Hydrogen at the focus of a hard half spheroid

Let r₁ and r₂ be the distances from z = −0.5 and z = 0.5 on the axis. An electron is kept to r₁ + r₂ < 5 and z > 0, with ψ = 0 on the boundary and H = −½∇² − 1/r₂, in atomic units. Enclose E, the lowest level with L_z = 0, in the 3D continuum.

Bounds are rounded outwards (lower ones down, upper ones up), as are the least and greatest ratios before they are added. Gaps come from the printed numbers.

Removing the wall gives E ≥ −1/2. The ball of radius 0.5 about the nucleus fits inside, so a local-energy bound in it gives E ≤ 14.75. The ball of radius 2.5 contains the cavity, so a local-energy bound in it gives E ≥ −0.3350.

With ξ, η = (r₁ ± r₂) and ψ = f(ξ)g(η), 2r₁r₂(H − ε)ψ/ψ = α(ξ) + β(η), where
  αf = (1 − ξ²)f″ − 2ξf′ − (½εξ² + ξ)f,
  βg = (η² − 1)g″ + 2ηg′ + (½εη² − η)g.
For positive f and g that vanish at the wall, min α + min β ≥ 0 proves E ≥ ε, and max α + max β ≤ 0 proves E ≤ ε, since (H − ε)ψ/ψ then has one sign (Barta). Put ξ = 1 + 4t in f and η = 1 − t in g, with derivatives in t from now on. When a quotient's numerator and denominator are expanded in t^j(1 − t)^(n − j), it is a weighted mean of the ratios of their coefficients.

At ε = 0.45:
  αf = −(½t + t²)f″ − (0.5 + 2t)f′ − (1.225 + 5.8t + 3.6t²)f, and a finite α needs f″(1) = −(5/3)f′(1),
  f = (1 − t)(19 + 22t − 33t² + 11t³ − t⁴) = 19 + 3t − 55t² + 44t³ − 12t⁴ + t⁵,
  α = (−24.775 − 34.65t + 78.925t² − 98.775t³ + 86.225t⁴ − 33.8t⁵ + 3.6t⁶)/(19 + 22t − 33t² + 11t³ − t⁴),
  with ratios −24.775/19 ≈ −1.3039, −183.3/136 ≈ −1.3478, −465.95/362 ≈ −1.2872, −625.075/479 ≈ −1.3050, −454.675/339 ≈ −1.3412, −163.875/123 ≈ −1.3323, −23.25/18 ≈ −1.2917.
  βg = −(2t − t²)g″ − (2 − 2t)g′ − (0.775 − 0.55t − 0.225t²)g, and a finite β needs g″(1) = 0,
  g = (1 − t)(40 − 3t + t² − t³ + t⁴) = 40 − 43t + 4t² − 2t³ + 2t⁴ − t⁵,
  β = (55 − 7.675t + 34.575t² − 59.35t³ + 28.9t⁴ + 0.325t⁵ + 0.225t⁶)/(40 − 3t + t² − t³ + t⁴),
  with ratios 55/40 ≈ 1.3750, 322.325/237 ≈ 1.3600, 821.2/586 ≈ 1.4014, 1102.2/773 ≈ 1.4259, 806.55/574 ≈ 1.4051, 310/228 ≈ 1.3596, 52/38 ≈ 1.3684.
Since −1.348 + 1.359 > 0, E ≥ 0.45.

At ε = 0.52:
  αf = −(½t + t²)f″ − (0.5 + 2t)f′ − (1.26 + 6.08t + 4.16t²)f,
  f = (1 − t)(6 + 8t − 11t² + 3t³) = 6 + 2t − 19t² + 14t³ − 3t⁴,
  α = (−8.56 − 13.56t + 24.26t² − 30.18t³ + 27.52t⁴ − 12.48t⁵)/(6 + 8t − 11t² + 3t³),
  with ratios −8.56/6 ≈ −1.4267, −56.36/38 ≈ −1.4832, −115.58/81 ≈ −1.4269, −124.36/78 ≈ −1.5944, −57.1/35 ≈ −1.6314, −13/6 ≈ −2.1667.
  βg = −(2t − t²)g″ − (2 − 2t)g′ − (0.74 − 0.48t − 0.26t²)g,
  g = (1 − t)(62 − 4t − t² + 3t³ − 2t⁴ + t⁵) = 62 − 66t + 3t² + 4t³ − 5t⁴ + 3t⁵ − t⁶,
  β = (86.12 + 8.72t − 63.06t² + 126.26t³ − 117.34t⁴ + 41.08t⁵ − 0.04t⁶ + 0.26t⁷)/(62 − 4t − t² + 3t³ − 2t⁴ + t⁵),
  with ratios 86.12/62 ≈ 1.3890, 611.56/430 ≈ 1.4222, 1797.78/1277 ≈ 1.4078, 2955.96/2108 ≈ 1.4023, 2945.7/2090 ≈ 1.4094, 1755.34/1245 ≈ 1.4099, 575/413 ≈ 1.3923, 82/59 ≈ 1.3898.
Since −1.426 + 1.423 < 0, E ≤ 0.52.

Polynomials fitted to flatten α and β do better, and are checked exactly. Numerical solutions guide the fits and each ε. The ranges are taken at ε ≈ E, and gaps are relative to the rise 0.982 above the free level. Degree 2 gave no enclosure.
degree | range of α | range of β | lower | upper | relative gap | seconds
3 | 1.4 | 0.24 | 0.1 | 1.5 | 1.4 | 0.2
4 | 0.053 | 0.060 | 0.453 | 0.512 | 0.060 | 0.1
6 | 0.0084 | 0.0024 | 0.4793 | 0.4845 | 0.0053 | 0.1
8 | 7.2e-4 | 9.0e-5 | 0.48152 | 0.48191 | 4.0e-4 | 0.1
11 | 1.7e-5 | 6.0e-7 | 0.4817069 | 0.4817153 | 8.6e-6 | 0.2
15 | 1.1e-7 | 6.9e-10 | 0.481711039 | 0.481711092 | 5.4e-8 | 0.3
α and β approach the separation constants −1.393 and 1.393 (uncertified).

Scaling the wall and both foci together:
focus's z | lower | upper
0.35 | 1.75565 | 1.75566
0.45 | 0.75515 | 0.75516
0.5 | 0.48171 | 0.48172
0.7 | −0.04371 | −0.04370